Bounds on the magnetization of the Kondo lattice model on the two-leg ladder with flux π at n = 3/4

Spin-½ electrons move on an infinite one-dimensional lattice with sites A and B in each cell. Each site i also has a localized spin ½, labelled i′. Each cell's bonds, with the far end's cell offset in brackets, are of two types:
  α: A–A(1), with t = 1; B–B(1), with t = −1
  β (rungs): A–B, with t = 1.5
Each site has three bonds.

  H = −Σ_bonds t T_ij + Σ_sites J_K S_i·S_i′,

with T_ij = Σ_σ (c†_iσ c_jσ + h.c.), n_i = n_i↑ + n_i↓ and S_i the spin at i. Here J_K = 2. There are n = 3/4 electrons per site, or 3/2 per cell. Let m be twice the total Sᶻ per site, and e(m) the lowest energy per site at that m. How large can m be in a ground state, with and without a field term −b m?

Bounds are rounded outwards (lower ones down, upper ones up), and the lines' intercepts down; a tiny safety margin can shift even round values. Percentages come from the printed numbers, and the percentage of saturation is rounded up.

Lower bounds come from Anderson's argument. In a symmetry-averaged state equivalent terms have equal means, so one cell of H − μ Σ n_i − 2bSᶻ has the same mean as any cluster operator h with the same total coefficient for each type of term. That mean is at least the lowest level of h over all particle numbers. All sites are equivalent. Symmetries may change signs of c, so within a type a hopping on a bond of opposite t counts with a minus sign. The coefficients are optimized on the sites A0 B0 A1, and then on A0 B0 A1 B1, there with T_ij and S_i·S_j allowed on further pairs, in 0.6 s a point. Sites are named by position, so B1 is site B of cell 1. Upper bounds are from matrix-product states of bond dimension up to 56. The gap between the two is given relative to the energy 0.884 that the lowest trial state gains over uncorrelated sites, filled at random so as to minimize just the on-site terms. These have energy −1.125.

At m = 1/4, with sites numbered from 1 as listed, the coefficients on three sites, at μ = −1.22 and b = 0.06, round to
  h = −2 T_13 − 1.5 T_12 + 2.88 S_1·S_1′ + 0.38 S_2·S_2′ + 0.74 S_3·S_3′ + 1.79 n_1 + 0.09 n_2 + 0.56 n_3 − 0.31 Sᶻ_1 + 0.07 Sᶻ_2 − 0.15 Sᶻ_1′ − 0.04 Sᶻ_2′ − 0.05 Sᶻ_3′.
With 0, 1, 2, … electrons the lowest levels are about −0.12, −2.59, −3.352, −3.351, −2.83, −0.41, 4.76. The proved minimum gives e ≥ [−3.3517 − 1.22 × 1.5 + 0.06 × 0.5]/2 ≥ −2.576.

At m = 3/2, the coefficients on three sites, at μ = −1.39 and b = 2.67, round to
  h = −2 T_13 − 1.5 T_12 + 2.89 S_1·S_1′ + 0.44 S_2·S_2′ + 0.67 S_3·S_3′ + 1.09 n_1 + 0.84 n_2 + 0.85 n_3 − 6.45 Sᶻ_1 − 1.57 Sᶻ_2 − 2.66 Sᶻ_3 − 7.88 Sᶻ_1′ − 1.16 Sᶻ_2′ − 1.64 Sᶻ_3′.
The levels are about −5.34, −8.702, −8.722, −8.719, −7.03, −5.15, 0.22. The proved minimum gives e ≥ [−8.7217 − 1.39 × 1.5 + 2.67 × 3]/2 ≥ −1.399. A separate certificate, not shown, has less rounded coefficients, and its own minimum over all particle numbers gives −1.398.

The table's other lower bounds, including all those on 4 sites, come from separate certificates that are not shown. Unless stated otherwise, what follows uses the better lower bound in each row. Full polarization is m = 7/4. Each certificate holds at every m, as a line of slope b below e(m).
m | lower bound, 3 sites | lower bound, 4 sites | upper bound | gap | the better bound's line
0 | −2.581 | −2.308 | −2.009 | 34% | −2.308
1/4 | −2.576 | −2.308 | −2.008 | 34% | −2.311 + 0.01m
3/4 | −2.531 | −2.186 | −1.895 | 33% | −2.369 + 0.243m
1 | −2.458 | −1.981 | −1.694 | 32% | −2.802 + 0.821m
5/4 | −2.025 | −1.775 | −1.502 | 31% | −4.887 + 2.489m
3/2 | −1.398 | −1.013 | −0.854 | 18% | −5.588 + 3.05m
7/4 | −0.501 | −0.251 | −0.211 | 4.5% | –
At full polarization any large enough b will do, so no line is listed.

Without a field, no line may lie above a trial energy at the ground state's m. Here the state with m = 0 reaches −2.009, so m ≤ (−2.009 + 2.802)/0.821 ≤ 0.97. That is 56% of saturation at most. By convexity and spin reversal e(0) is the minimum, so full polarization costs at least −0.251 + 2.009 = 1.758 and at most −0.211 + 2.308 = 2.097 per site. To beat the state with m = 5/4, saturation needs b ≥ (−0.251 + 1.502)/0.5 ≥ 2.502.

In a field, m minimizes e − bm. A line a + sm and a trial value Φ of e − bm then require a + (s − b)m ≤ Φ.
  At b = 0.6 the state with m = 3/4 reaches −2.345, so m ≥ (−2.345 + 2.308)/(0 − 0.6) ≥ 0.06 and m ≤ (−2.345 + 5.588)/(3.05 − 0.6) ≤ 1.33.
  At b = 1.2 the state with m = 5/4 reaches −3.002, so m ≥ (−3.002 + 2.369)/(0.243 − 1.2) ≥ 0.66 and m ≤ (−3.002 + 5.588)/(3.05 − 1.2) ≤ 1.40.
  At b = 1.8 the state with m = 5/4 reaches −3.752, so m ≥ (−3.752 + 2.802)/(0.821 − 1.8) ≥ 0.97 and m ≤ (−3.752 + 5.588)/(3.05 − 1.8) ≤ 1.47.
  At b = 2.4 the state with m = 5/4 reaches −4.502, so m ≥ (−4.502 + 2.802)/(0.821 − 2.4) ≥ 1.07 and m ≤ (−4.502 + 5.588)/(3.05 − 2.4) ≤ 1.68.

Convexity also brackets the field that holds a given m between chords (lower limits under 0.01 are left out):
  m = 1/4: b ≤ (−1.502 + 2.308) ≤ 0.81
  m = 3/4: b ≤ (−1.502 + 2.186)/0.5 ≤ 1.37
  m = 1: b ≥ (−1.981 + 2.008)/0.75 ≥ 0.03 and b ≤ (−1.502 + 1.981)/0.25 ≤ 1.92
  m = 5/4: b ≥ (−1.775 + 1.895)/0.5 ≥ 0.24 and b ≤ (−0.211 + 1.775)/0.5 ≤ 3.13
  m = 3/2: b ≥ (−1.013 + 1.502)/0.25 ≥ 1.95 and b ≤ (−0.211 + 1.013)/0.25 ≤ 3.21